A waveguide of width 3 with three bulges

x | 0 | 2 | 4 | 6 | 8 | 10 | 14 | 20 | 21 | 24
ceiling | 3 | 4 | 1 | 0 | 2 | 4 | 0 | 2 | 3 | −1
floor | 0 | 0 | −1 | −1 | 0 | 0 | −2 | −3 | −3 | −4

Two hard walls run straight between these heights, and level beyond them. Bound the eigenvalues λₙ of −∇² below the continuum.

Bounds are rounded outwards (lower ones down, upper ones up), and all levels with the potential V are rounded down. Gaps and percentages come from the printed numbers, and those over 300% keep two significant digits.

The continuum's edge is π²/9 = 1.096623. A cross-section of width w costs at least V = π²/w², so the lowest level of −f″ + Vf is a lower bound. Trial states f(x) times the local transverse ground state instead see W = V + (π²(a² + ab + b²)/3 + (a − b)²/4)/w², where a and b are the floor's and ceiling's slopes. So every level of −f″ + Wf is an upper bound (Born–Huang).

x | w | a, b | Ww²
0 to 2 | 3 to 4 | 0, 1/2 | 13π²/12 + 1/16 = 10.75
2 to 4 | 4 to 2 | −1/2, −3/2 | 25π²/12 + 1/4 = 20.81
4 to 6 | 2 to 1 | 0, −1/2 | 13π²/12 + 1/16 = 10.75
6 to 8 | 1 to 2 | 1/2, 1 | 19π²/12 + 1/16 = 15.69
8 to 10 | 2 to 4 | 0, 1 | 4π²/3 + 1/4 = 13.41
10 to 14 | 4 to 2 | −1/2, −1 | 19π²/12 + 1/16 = 15.69
14 to 20 | 2 to 5 | −1/6, 1/3 | 37π²/36 + 1/16 = 10.21
20 to 21 | 5 to 6 | 0, 1 | 4π²/3 + 1/4 = 13.41
21 to 24 | 6 to 3 | −1/3, −4/3 | 16π²/9 + 1/4 = 17.80

At the energy edge − κ², the solution that decays on the left starts with f′/f = κ. By Sturm, a level lies lower exactly if f has a node or ends with f′/f < −κ. In unit steps, integrate with each step's least V at κ = 0.79, and with its largest W at κ = 0.56. The integration carries unrounded values.

to x | w there | least V | f′/f | largest W | f′/f
1 | 7/2 | 0.806 | 0.637 | 1.195 | 0.618
2 | 4 | 0.617 | 0.482 | 0.878 | 0.444
3 | 3 | 0.617 | 0.424 | 2.312 | 1.142
4 | 2 | 1.097 | 0.698 | 5.203 | 2.084
5 | 3/2 | 2.467 | 1.357 | 4.780 | 2.001
6 | 1 | 4.386 | 1.964 | 10.755 | 3.155
7 | 3/2 | 4.386 | 1.978 | 15.689 | 3.861
8 | 2 | 2.467 | 1.441 | 6.973 | 2.495
9 | 3 | 1.097 | 0.891 | 3.352 | 1.631
10 | 4 | 0.617 | 0.556 | 1.490 | 0.947
11 | 7/2 | 0.617 | 0.453 | 1.281 | 0.758
12 | 3 | 0.806 | 0.535 | 1.743 | 0.945
13 | 5/2 | 1.097 | 0.730 | 2.510 | 1.284
14 | 2 | 1.579 | 1.007 | 3.922 | 1.756
15 | 5/2 | 1.579 | 1.046 | 2.552 | 1.356
16 | 3 | 1.097 | 0.837 | 1.633 | 0.979
17 | 7/2 | 0.806 | 0.648 | 1.134 | 0.689
18 | 4 | 0.617 | 0.486 | 0.833 | 0.440
19 | 9/2 | 0.487 | 0.337 | 0.638 | 0.197
20 | 5 | 0.395 | 0.191 | 0.504 | −0.092
21 | 6 | 0.274 | −0.018 | 0.536 | −0.401
22 | 5 | 0.274 | −0.235 | 0.712 | −0.805
23 | 4 | 0.395 | −0.415 | 1.112 | −1.855
24 | 3 | 0.617 | −0.458 | 1.977 | node

The first ends above −0.79 with no node, so no level is below 0.4725. The second has a node, so λ₁ ≤ 0.7831. These and finer steps give these levels, where with V only the first is a bound:

step | levels with V | with W
1 | 0.4833, 0.8672, 0.9430, 0.9657 | 0.7755
1/4 | 0.5262, 0.9323, 1.0186, 1.0710 | 0.6976
1/32 | 0.5410, 0.9532, 1.0419 | 0.6781

Cutting off a lead 1.5 widths down with a Robin wall of coefficient κ leaves a tail that costs at least its threshold minus κ². So λₙ is at least the smaller of that and the cut region's n-th level, which finite elements bound by Lehmann–Goerisch. The same functions, with tails that decay at the rate κ, give upper bounds. Binding is the edge minus the upper bound.

n | κ | lower | upper | binding/edge | gap/binding
1 | 0.69 | 0.620385 | 0.620387 | 43.4% | 0.00042%
2 | 0.188 | 1.06122 | 1.06124 | 3.23% | 0.057%

Neumann cuts at x = 0 and 24 leave level 3 at or above 1.104, so exactly two levels lie below the edge. Of the binding energies of the first two, in steps of 1/32, V gives 117% and 410%, and W gives 88% and nothing. The stepped V also has one spurious level.